Particular solutions in a convex hexagon

The vertices are A(0, 0), B(6, 0), C(7, 1), D(8, 6), E(1, 4) and F(0, 3), anticlockwise. Enclose the lowest eigenvalues of the continuum −∇² with hard walls.

Bounds are rounded outwards (lower ones down, upper ones up), and the relative error ε is rounded up.

In polar coordinates about a corner, with θ = 0 on the next side and continuous across the polygon, write [ν] = J_ν(0.797r) sin νθ. If ν is a multiple of 180°/angle, this vanishes on both adjacent sides. The sum u of the terms below solves −∇²u = 0.797²u exactly, and is fitted to be small on the walls. Every fit starts from an accurate finite-element estimate of the level.

corner | angle | terms | r, θ at (4, 2.5) | value there
A | 90° | −4.92[2] + 0.97[4] | 4.717, 32.0° | −1.659
B | 135° | 1.26[4/3] − 1.74[8/3] − 1.82[4] | 3.202, 83.7° | 1.034
C | 146.31° | 0.82[1.230] − 0.1[2.461] − 4.12[3.691] | 3.354, 74.7° | 0.941
D | 62.74° | 3.91[2.869] | 5.315, 25.2° | 1.626
E | 150.95° | 1.06[1.192] + 2.82[2.385] + 2.59[3.577] + 4.57[4.770] | 3.354, 108.4° | −0.426
F | 135° | 0.75[4/3] + 2.33[8/3] + 2.03[4] | 4.031, 82.9° | −0.508

side | u at its midpoint, corner by corner | proved bound on its size along the side
AB | −0.6284 − 0.0065 − 0.4543 + 1.0816 = −0.0076 | 0.012
BC | 0.1321 + 0.3168 + 0.6207 − 1.0610 = 0.0086 | 0.0090
CD | 1.4188 − 0.5484 − 0.8800 + 0.0044 = −0.0052 | 0.0075
DE | 0.2834 + 0.3620 − 0.3694 − 0.2736 = 0.0024 | 0.018
EF | −0.7164 − 0.3812 + 1.1248 − 0.0119 = 0.0153 | 0.018
FA | −0.3461 − 0.2054 − 0.6277 + 1.1871 = 0.0079 | 0.013

On the disc of radius 2.25 about (4, 2.5), the angular mean of u is 1.008 J₀(0.797r), whose square integrates to 1.008²π×2.25²(J₀² + J₁²), with J₀ = 0.344 and J₁ = 0.581 at the rim. So ‖u‖ ≥ 2.71. Then ε = (wall maximum)√area/‖u‖ ≤ 0.018√34.5/2.71 ≤ 0.040, and Moler–Payne puts a level between 0.797²/(1 ± ε), in [0.610, 0.662]. It is λ₁, since finite elements prove λ₂ ≥ 1.19. Longer sums, with the wavenumber refitted, give:

terms | relative error ε | lower | upper | time
24 | 0.0011 | 0.6361 | 0.6376 | 0.3 s
32 | 5.1×10⁻⁵ | 0.636840 | 0.636906 | 0.5 s
40 | 1.8×10⁻⁶ | 0.6368718 | 0.6368742 | 0.6 s
48 | 5.9×10⁻⁷ | 0.63687265 | 0.63687342 | 0.6 s

With one corner left out and all 40 terms placed at the others, ε is 0.014 without C (ν = 1.230), 0.014 without E (ν = 1.192), 0.013 without B (ν = 4/3), 0.0086 without F (ν = 4/3), 4.9×10⁻⁵ without D (ν = 2.869) and 2.0×10⁻⁵ without A (ν = 2).

Higher levels are enclosed in the same way, and numbered by finite-element bounds on their neighbours.

level | the one before ≤ | the next ≥ | ε, 48 terms | enclosure
2 | 0.637 | 1.86 | 2.3×10⁻⁶ | 1.2059132 to 1.2059189
3 | 1.21 | 2.09 | 3.3×10⁻⁶ | 1.882713 to 1.882727
4 | 1.89 | 2.64 | 5.1×10⁻⁶ | 2.117275 to 2.117298